Two protons and five neutrons in the 0f7/2 shell with an attraction in J = 1 pairs alone: bounds on the lowest T = 3/2 level

Two protons and five neutrons occupy one j = 7/2 orbit, a finite basis of 16 states. In MeV,
H = −n₁,
where n_J counts the pairs of angular momentum J = 0, …, 7 (isospin 1 for even J, 0 for odd). The lowest level thus has as many J = 1 pairs as its quantum numbers permit. Bound E, the lowest of the 111 levels with isospin T = 3/2 and any total spin I.

After allowing for any numerical error, bounds are rounded outwards (lower ones down, upper ones up). Gaps and percentages come from the printed numbers.

⟨H⟩ depends only on the mean n_J ≥ 0, so minimizing it under any conditions that every state obeys bounds E from below. There are 7·6/2 = 21 pairs, so E ≥ 21·(−1) = −21. Written as a sum over pairs, T² fixes Y = n₀ + n₂ + n₄ + n₆ at T(T + 1)/2 + 3·7·5/8 = 15. These sum rules give −6.00, at n₀ = 15 and n₁ = 6.

The square of the rank-k multipole operator (k = 1, …, 7) can't be negative. Recoupled into pairs, it is G_k = 7 + 2 Σ R_k(J) n_J ≥ 0, with R_k(J) = −8(−1)^J{7/2 7/2 J; 7/2 7/2 k} (a 6j symbol). The isovector one (k ≥ 1) is G′_k = 21 + 2 (Σ_(J even) − 3 Σ_(J odd)) R_k(J) n_J ≥ 0. The SO(5) quasi-spin Casimir gives n₀ = [(7 − v)(15 − v)/4 + t(t + 1) − 15/4]/8 at seniority v and reduced isospin t. State counting allows (v, t) = (1, 1/2), (3, 3/2), (3, 1/2), (5, 3/2) and (5, 1/2), with n₀ = 9/4, 3/2, 9/8, 5/8 and 1/4, so 1/4 ≤ n₀ ≤ 9/4.

Of these 16 inequalities the minimum violates seven. Each step imposes the violated one that raises the bound most. Only the closest runners-up are named, and bounds come from the unrounded minima.
1. G′₇ = 21 − (12870 n₀ + 30030 n₁ + 6006 n₂ + 8190 n₃ + 910 n₄ + 630 n₅ + 30 n₆ + 6 n₇)/6435 is −37 there. Imposing G′₇ ≥ 0 gives E ≥ −4.49, at n₁ ≈ 4.48, n₆ = 15 and n₇ ≈ 1.52. In its place, G₁ (which was −34) would give no gain, G₃ (which was −30) would give no gain and G₅ (which was −24) would give no gain.
2. G′₂ = 21 + (210 n₀ − 510 n₁ + 98 n₂ − 30 n₃ − 70 n₄ + 330 n₅ − 70 n₆ − 294 n₇)/105 is −15.0 there. Imposing G′₂ ≥ 0 gives E ≥ −4.09, at n₁ ≈ 4.09, n₂ ≈ 1.79, n₅ ≈ 1.91 and n₆ ≈ 13.21. In its place, G₃ (which was −13) would give −4.29 and n₀ ≥ 1/4 would give −4.38.
3. G₃ = 7 − (462 n₀ + 286 n₁ + 22 n₂ − 186 n₃ − 202 n₄ + 6 n₅ + 238 n₆ − 98 n₇)/231 is −11.9 there. Imposing G₃ ≥ 0 gives E ≥ −4.00, at n₁ ≈ 3.99, n₂ ≈ 1.31, n₄ ≈ 6.42, n₅ ≈ 2.01 and n₆ ≈ 7.27. In its place, G′₄ (which was −3.1) would give −4.04.
4. G₁ = 7 − (126 n₀ + 118 n₁ + 102 n₂ + 78 n₃ + 46 n₄ + 6 n₅ − 42 n₆ − 98 n₇)/63 is −2.63 there. Imposing G₁ ≥ 0 gives E ≥ −3.75, at n₁ ≈ 3.75, n₂ ≈ 0.0759, n₄ ≈ 6.87, n₅ ≈ 2.25 and n₆ ≈ 8.06. In its place, G₆ (which was −0.69) would give −3.98.
5. Imposing n₀ ≥ 1/4 gives E ≥ −3.65, at n₀ = 1/4, n₁ = 175/48, n₄ ≈ 6.914, n₅ ≈ 2.126, n₆ ≈ 7.836 and n₇ ≈ 0.2284.
6. G₅ = 7 − (6006 n₀ + 286 n₁ − 3146 n₂ + 78 n₃ + 2678 n₄ − 2178 n₅ + 742 n₆ − 98 n₇)/3003 is −0.400 there. Imposing G₅ ≥ 0 gives E ≥ −3.60, at n₀ = 1/4, n₁ ≈ 3.59, n₂ ≈ 0.255, n₄ ≈ 6.72, n₅ ≈ 2.04, n₆ ≈ 7.77 and n₇ ≈ 0.366.
Now all 16 hold, and G′₇ is no longer tight. The linear program's multipliers give a certificate, in which no term after the first is negative in this sector. Using Σ n_J = 21,
H = −3451/960 + (11/35) n₃ + (3/64) G′₂ + (11/64) G₃ + (393/2240) G₁ + (11/15) (n₀ − 1/4) + (143/1120) G₅ + (41/120) (Y − 15) ≥ −3451/960.
Leaving out one group at a time, the linear program falls to −4.04 without the odd-rank G_k, to −4.00 without the G′_k and to −3.75 without seniority, and can spare the even-rank G_k.

Trial states in this sector bound E from above. The one of seniority 1, with n_J ≈ 2.25, 0.50, 2.36, 1.17, 4.25, 1.83, 6.14, 2.50, gives E ≤ −0.49. The best T = 3/2 vector in 133 determinants (20 ms), with n_J ≈ 0.33, 1.80, 2.15, 1.53, 4.77, 1.94, 7.75, 0.73, gives E ≤ −1.79. The best vector's excess of 1.81 MeV over −3.60 comes from the certificate's terms (multiplier times value in the unrounded state), led by (11/35)·1.53 for n₃ (27%), (3/64)·10.2 for G′₂ (26%), (143/1120)·3.64 for G₅ (26%), (11/64)·1.60 for G₃ (15%) and (11/15)·0.0759 for (n₀ − 1/4) (3%).

For O of the form a†a†a† (T1) or a†a†a (T2), the three-body terms of O†O + OO† ≥ 0 cancel, which leaves 37 matrix conditions on the n_J, of size ≤ 8. Step 6 violates 20, above all T2 at rank 3/2 and isospin 1/2. That one implies −70 n₀ − 84 n₁ + 113 n₂ + 63 n₃ − 14 n₄ + 117 n₅ − 21 n₆ − 14 n₇ ≥ 0, where step 6 has −314, and this cut alone gives −2.96. With all 37, a minimum (uncertified) has n_J ≈ 0.25, 2.40, 1.92, 0.92, 5.40, 1.76, 7.43, 0.91.
conditions | E ≥ | gap | time
sum rules | −6.00 | 326% | <1 ms
linear program | −3.60 | 140% | 1 ms
+ T1 | −3.14 | 105% | 20 ms
+ T2 | −2.41 | 48% | 40 ms
Gaps to the upper bound are shares of the 1.29 MeV of binding below −0.50, the mean energy of all T = 3/2 states. So −2.41 ≤ E ≤ −1.79 MeV, with the lower bound from the T2 row, whose own certificate isn't printed.

With two protons, other numbers of neutrons and the least isospin that each allows, the two lower bounds and the upper one are:
neutrons | levels | linear program | + T1, T2 | E ≤
3 | 82 | −2.92 | −2.26 | −2.02
4 | 124 | −3.37 | −2.44 | −1.89
5 | 111 | −3.60 | −2.41 | −1.79
6 | 64 | −3.47 | −2.26 | −1.59
7 | 21 | −2.94 | −1.94 | −1.24
The second difference E(4) + E(6) − 2E(5) is therefore between −1.12 and 1.34 MeV. Its sign is left open.